Local energies for the transverse-field Ising model on a graph of five sites and seven bonds

The bonds ⟨ij⟩ are 1–2, 1–3, 1–4, 2–3, 2–4, 3–4, 4–5. With Pauli matrices, H = Σ J ZᵢZⱼ − Σ h Xᵢ. Enclose the lowest eigenvalue E₀ for
  (a) J = −3; h = 4
  (b) J = −3 on 4–5, −1 on 1–2, 1–3, 2–3 and 1 elsewhere; h = 1 on site 5 and 2 elsewhere
  (c) J = −1 on 4–5, 2 on 1–2, 1–3, 2–3 and 1 elsewhere; h = 1

Bounds are rounded outwards (lower ones down, upper ones up). Percentages come from the rounded numbers as printed.

(a) No off-diagonal element is positive, so by Perron–Frobenius some ground state is nonnegative and has every symmetry. Up to the site permutations (1 2 3) and (1 2), and flipping all spins, the amplitudes (with their weights) are ψ₁ on ↑↑↑↑↑ (2), ψ₂ on ↓↑↑↑↑ (6), ψ₃ on ↑↑↑↓↑ (2), ψ₄ on ↑↑↑↑↓ (2), ψ₅ on ↓↓↑↑↑ (6), ψ₆ on ↓↑↑↓↑ (6), ψ₇ on ↓↑↑↑↓ (6), ψ₈ on ↑↑↑↓↓ (2). The weight w counts the configurations that share an amplitude. H is symmetric for the squared norm Σ wψ², and ⟨H⟩ = Σ wψ(Hψ)/Σ wψ². On the amplitudes, H acts as
  (Hψ)₁ = −21ψ₁ − 12ψ₂ − 4ψ₃ − 4ψ₄
  (Hψ)₂ = −4ψ₁ − 3ψ₂ − 8ψ₅ − 4ψ₆ − 4ψ₇
  (Hψ)₃ = −4ψ₁ + 3ψ₃ − 12ψ₆ − 4ψ₈
  (Hψ)₄ = −4ψ₁ − 15ψ₄ − 12ψ₇ − 4ψ₈
  (Hψ)₅ = −8ψ₂ + 3ψ₅ − 4ψ₆ − 4ψ₇ − 4ψ₈
  (Hψ)₆ = −4ψ₂ − 4ψ₃ − 4ψ₅ + 9ψ₆ − 8ψ₇
  (Hψ)₇ = −4ψ₂ − 4ψ₄ − 4ψ₅ − 8ψ₆ + 3ψ₇
  (Hψ)₈ = −4ψ₃ − 4ψ₄ − 12ψ₅ − 3ψ₈
The row sums are −41, −23, −17, −35, −17, −11, −17, −23, so E₀ ≥ −41 (Gershgorin).

For any positive ψ, the lowest level is a weighted average of the entry-by-entry ratios Hψ/ψ, as the overlap of ψ with that nonnegative ground state shows. So the least ratio is a lower bound (Barta), while ⟨H⟩ is an upper bound. ψ = (6, 2, 2, 3, 1, 1, 1, 2) gives Hψ = (−170, −46, −38, −89, −29, −19, −29, −38), with ratios of about −28.33, −23, −19, −29.67, −29, −19, −29, −19. The least gives E₀ ≥ −89/3 ≥ −29.6667, and ⟨H⟩ = (−2040 − 552 − 152 − 534 − 174 − 114 − 174 − 152)/(72 + 24 + 8 + 18 + 6 + 6 + 6 + 8) = −973/37 ≤ −26.2972.

ψ = (18, 5, 4, 10, 3, 2, 3, 4) gives Hψ = (−494, −131, −100, −274, −67, −54, −79, −104), with ratios of about −27.44, −26.2, −25, −27.4, −22.33, −27, −26.33, −26. The least gives E₀ ≥ −247/9 ≥ −27.4445, and ⟨H⟩ = (−17784 − 3930 − 800 − 5480 − 1206 − 648 − 1422 − 832)/(648 + 150 + 32 + 200 + 54 + 24 + 54 + 32) ≤ −26.8860.

Hence −27.4445 ≤ E₀ ≤ −26.8860, a gap of 9.5% of the trial energy's depth below the best unsymmetrized configuration (at −21). Numerically (uncertified) E₀ ≈ −26.9612, so the lower bound has 87% of the slack.

(b) Now
  (Hψ)₁ = −3ψ₁ − 6ψ₂ − 2ψ₃ − ψ₄
  (Hψ)₂ = −2ψ₁ − ψ₂ − 4ψ₅ − 2ψ₆ − ψ₇
  (Hψ)₃ = −2ψ₁ − 3ψ₃ − 6ψ₆ − ψ₈
  (Hψ)₄ = −ψ₁ + 3ψ₄ − 6ψ₇ − 2ψ₈
  (Hψ)₅ = −4ψ₂ − 3ψ₅ − ψ₆ − 2ψ₇ − 2ψ₈
  (Hψ)₆ = −2ψ₂ − 2ψ₃ − ψ₅ + 3ψ₆ − 4ψ₇
  (Hψ)₇ = −ψ₂ − 2ψ₄ − 2ψ₅ − 4ψ₆ + 5ψ₇
  (Hψ)₈ = −ψ₃ − 2ψ₄ − 6ψ₅ − 9ψ₈
The row sums are −12, −10, −12, −6, −12, −6, −4, −18, so E₀ ≥ −18.

ψ = (2, 2, 2, 1, 2, 1, 1, 4) gives Hψ = (−23, −17, −20, −13, −25, −11, −7, −52), with ratios −11.5, −8.5, −10, −13, −12.5, −11, −7, −13. The least gives E₀ ≥ −13, and ⟨H⟩ = (−92 − 204 − 80 − 26 − 300 − 66 − 42 − 416)/(8 + 24 + 8 + 2 + 24 + 6 + 6 + 32) = −613/55 ≤ −11.1454.

ψ = (2, 2, 2, 2, 3, 1, 1, 8) gives Hψ = (−24, −21, −24, −18, −36, −12, −11, −96), with ratios −12, −10.5, −12, −9, −12, −12, −11, −12. The least gives E₀ ≥ −12, and ⟨H⟩ = (−96 − 252 − 96 − 72 − 648 − 72 − 66 − 1536)/(8 + 24 + 8 + 8 + 54 + 6 + 6 + 128) = −129/11 ≤ −11.7272.

Hence −12 ≤ E₀ ≤ −11.7272, a gap of 10% of the trial energy's depth below the best unsymmetrized configuration (at −9). Numerically E₀ ≈ −11.7706, so the lower bound has 84% of the slack.

(c) Now
  (Hψ)₁ = 8ψ₁ − 3ψ₂ − ψ₃ − ψ₄
  (Hψ)₂ = −ψ₁ − 2ψ₂ − 2ψ₅ − ψ₆ − ψ₇
  (Hψ)₃ = −ψ₁ + 4ψ₃ − 3ψ₆ − ψ₈
  (Hψ)₄ = −ψ₁ + 10ψ₄ − 3ψ₇ − ψ₈
  (Hψ)₅ = −2ψ₂ − 4ψ₅ − ψ₆ − ψ₇ − ψ₈
  (Hψ)₆ = −ψ₂ − ψ₃ − ψ₅ − 2ψ₆ − 2ψ₇
  (Hψ)₇ = −ψ₂ − ψ₄ − ψ₅ − 2ψ₆
  (Hψ)₈ = −ψ₃ − ψ₄ − 3ψ₅ + 2ψ₈
The row sums are 3, −7, −1, 5, −9, −7, −5, −3, so E₀ ≥ −9.

ψ = (1, 4, 2, 1, 6, 4, 3, 3) gives Hψ = (−7, −28, −8, −3, −42, −26, −19, −15), with ratios of about −7, −7, −4, −3, −7, −6.5, −6.33, −5. The least gives E₀ ≥ −7, and ⟨H⟩ = (−14 − 672 − 32 − 6 − 1512 − 624 − 342 − 90)/(2 + 96 + 8 + 2 + 216 + 96 + 54 + 18) = −823/123 ≤ −6.6910.

ψ = (3, 9, 3, 2, 13, 8, 6, 5) gives Hψ = (−8, −61, −20, −6, −89, −53, −40, −34), with ratios of about −2.67, −6.78, −6.67, −3, −6.85, −6.625, −6.67, −6.8. The least gives E₀ ≥ −89/13 ≥ −6.8462, and ⟨H⟩ = (−48 − 3294 − 120 − 24 − 6942 − 2544 − 1440 − 340)/(18 + 486 + 18 + 8 + 1014 + 384 + 216 + 50) = −7376/1097 ≤ −6.7237.

Hence −6.8462 ≤ E₀ ≤ −6.7237, a gap of 4.5% of the trial energy's depth below the best unsymmetrized configuration (at −4). Numerically E₀ ≈ −6.7394, so the lower bound has 87% of the slack.